Adding strictly correlated electrons to 7 sites of a triangular lattice

A finite lattice model has any number of electrons, at most two per site. Along two unit vectors at 60°, the sites are A (0,0), B (0,1), C (6,0), D (4,1), E (6,1), F (4,2), G (6,2):

  A           C
   B       D   E
            F   G

The gate-screened pair energy 120(1/r − 1/√(r² + 4)) is rounded to w = 66, 24, 18, 9, 3, 2, 1, 1, 1, 1, 1 at squared distances r² = 1, 3, 4, 7, 16, 21, 28, 31, 36, 43, 52. A pair on one site has w = 100. For 0 ≤ x ≤ 1 the mean occupations are ρ = A x, B 0.15 + x, C 0.85, D 1.45, E 0.7, F 1.2, G 0.45. A plan is a mixture of configurations (lists of occupied sites) with these means, and V(x) is the least mean repulsion of any plan.

The pair energies are
    A   B   C   D   E   F   G
A 100  66   1   2   1   1   1
B     100   1   3   1   2   1
C         100  24  66  18  18
D             100  18  66   9
E                 100  24  66
F                     100  18
G                         100

Lower bounds. For a potential u on the sites, let c be the least of repulsion minus summed u over the 2187 configurations. Averaging over a plan gives V(x) ≥ c + Σ u_i ρ_i(x), a line of slope u_A + u_B. Each u below is optimal at the stated x, and a configuration that attains c is in brackets.
1. At x = 0, u = (5, 7, 129, 205, 160, 208, 91) has c = 221 − 707 = −486 (ACDEF) and Σuρ = 810.5 + 12x, so V ≥ 324.5 + 12x.
2. At x = 1, u = (137, 173, 131, 210, 162, 211, 93) has c = 467 − 1197 = −730 (ABBCDEF) and Σuρ = 850.25 + 310x, so V ≥ 120.25 + 310x.
3. Lines 1 and 2 cross at x ≈ 0.69, where u = (72, 75, 130, 209, 161, 211, 92) has c = 505 − 1069 = −564 (ABCDEFF) and Σuρ = 832.1 + 147x, so V ≥ 268.1 + 147x.
4. Lines 1 and 3 cross at x ≈ 0.42, where u = (7, 10, 130, 208, 161, 210, 92) has c = 359 − 855 = −496 (ACDDFG) and Σuρ = 819.7 + 17x, so V ≥ 323.7 + 17x.
5. Lines 2 and 3 cross at x ≈ 0.91, where u = (73, 109, 131, 210, 162, 211, 93) has c = 435 − 1037 = −602 (ABCDDFG) and Σuρ = 840.65 + 182x, so V ≥ 238.65 + 182x.
6. Lines 1 and 4 cross at x = 0.16, where u = (6, 8, 129, 206, 160, 209, 91) has c = 430 − 919 = −489 (ACDEFF) and Σuρ = 813.3 + 14x, so V ≥ 324.3 + 14x.
7. Lines 3 and 4 cross at x ≈ 0.43, where u = (71, 74, 130, 208, 161, 210, 92) has c = 294 − 854 = −560 (ABCDEF) and Σuρ = 829.3 + 145x, so V ≥ 269.3 + 145x.
8. Lines 3 and 5 cross at x ≈ 0.84, where u = (73, 76, 131, 210, 162, 211, 93) has c = 435 − 1004 = −569 (ABCDDFG) and Σuρ = 835.7 + 149x, so V ≥ 266.7 + 149x.

Upper bounds. At both ends, and wherever the highest line changes, a plan attains it:
x = 0: 0.3 CDDFG + 0.2 CDEF + 0.15 BCDEF + 0.15 CDFFG + 0.15 DDEEF + 0.05 CDEFF costs 0.3·352 + 0.2·216 + 0.15·223 + 0.15·355 + 0.15·452 + 0.05·424 = 324.5.
Lines 1 and 6, x = 0.2/2 = 0.1: 0.3 CDDFG + 0.25 BCDEF + 0.15 CDFFG + 0.15 DDEEF + 0.1 ACDEF + 0.05 CDEFF costs 0.3·352 + 0.25·223 + 0.15·355 + 0.15·452 + 0.1·221 + 0.05·424 = 325.7.
Lines 6 and 4, x = 0.6/3 = 0.2: 0.35 BCDEF + 0.3 CDDFG + 0.15 ACDFFG + 0.15 DDEEF + 0.05 ACDEFF costs 0.35·223 + 0.3·352 + 0.15·361 + 0.15·452 + 0.05·430 = 327.1.
Lines 4 and 7, x = 54.4/128 = 0.425: 0.35 BCDEF + 0.225 BCDDFG + 0.15 ACDFFG + 0.15 ADDEEF + 0.075 ACDDFG + 0.05 ACDEFF costs 0.35·223 + 0.225·362 + 0.15·361 + 0.15·459 + 0.075·359 + 0.05·430 = 330.925.
Lines 7 and 3, x = 1.2/2 = 0.6: 0.35 ABCDEF + 0.3 BCDDFG + 0.15 ADDEEF + 0.1 BCDFFG + 0.05 ACDEFF + 0.05 ACDFFG costs 0.35·294 + 0.3·362 + 0.15·459 + 0.1·364 + 0.05·430 + 0.05·361 = 356.3.
Lines 3 and 8, x = 1.4/2 = 0.7: 0.35 ABCDEF + 0.3 BCDDFG + 0.15 ABCDFFG + 0.15 ADDEEF + 0.05 ABCDEFF costs 0.35·294 + 0.3·362 + 0.15·436 + 0.15·459 + 0.05·505 = 371.
Lines 8 and 5, x = 28.05/33 = 0.85: 0.35 ABCDEF + 0.15 ABCDDFG + 0.15 ABCDFFG + 0.15 ABDDEEF + 0.15 BCDDFG + 0.05 ABCDEFF costs 0.35·294 + 0.15·435 + 0.15·436 + 0.15·535 + 0.15·362 + 0.05·505 = 393.35.
Lines 5 and 2, x = 118.4/128 = 0.925: 0.3 ABCDDFG + 0.275 ABCDEF + 0.15 ABCDFFG + 0.15 ABDDEEF + 0.075 BBCDEF + 0.05 ABCDEFF costs 0.3·435 + 0.275·294 + 0.15·436 + 0.15·535 + 0.075·330 + 0.05·505 = 407.
x = 1: 0.3 ABCDDFG + 0.2 ABCDEF + 0.15 ABBCDEF + 0.15 ABCDFFG + 0.15 ABDDEEF + 0.05 ABCDEFF costs 0.3·435 + 0.2·294 + 0.15·467 + 0.15·436 + 0.15·535 + 0.05·505 = 430.25.
Mixing neighbouring plans attains it in between, so V is exact throughout. Its greatest sag below its end-to-end chord is 38.52, and relative to that the largest gap was 94% with 2 lines, 6.0% with 3 or 4, 0.89% with 5 or 6 and 0.73% with 7.

At a kink two potentials are optimal, so their difference stops a combination of counts n from fluctuating:
x | slope | in every optimal plan
0.1 | 12 → 14 | n(ABDF) = 3
0.2 | 14 → 17 | 2n(BD) + n(ACEFG) = 7
0.425 | 17 → 145 | n(AB) = 1
0.6 | 145 → 147 | n(ABDF) = 4
0.7 | 147 → 149 | n(ABCDEG) = 5
0.85 | 149 → 182 | n(B) = 1
0.925 | 182 → 310 | n(AB) = 2
For any bias b between 17 and 145, V(x) − bx is least at x = 0.425.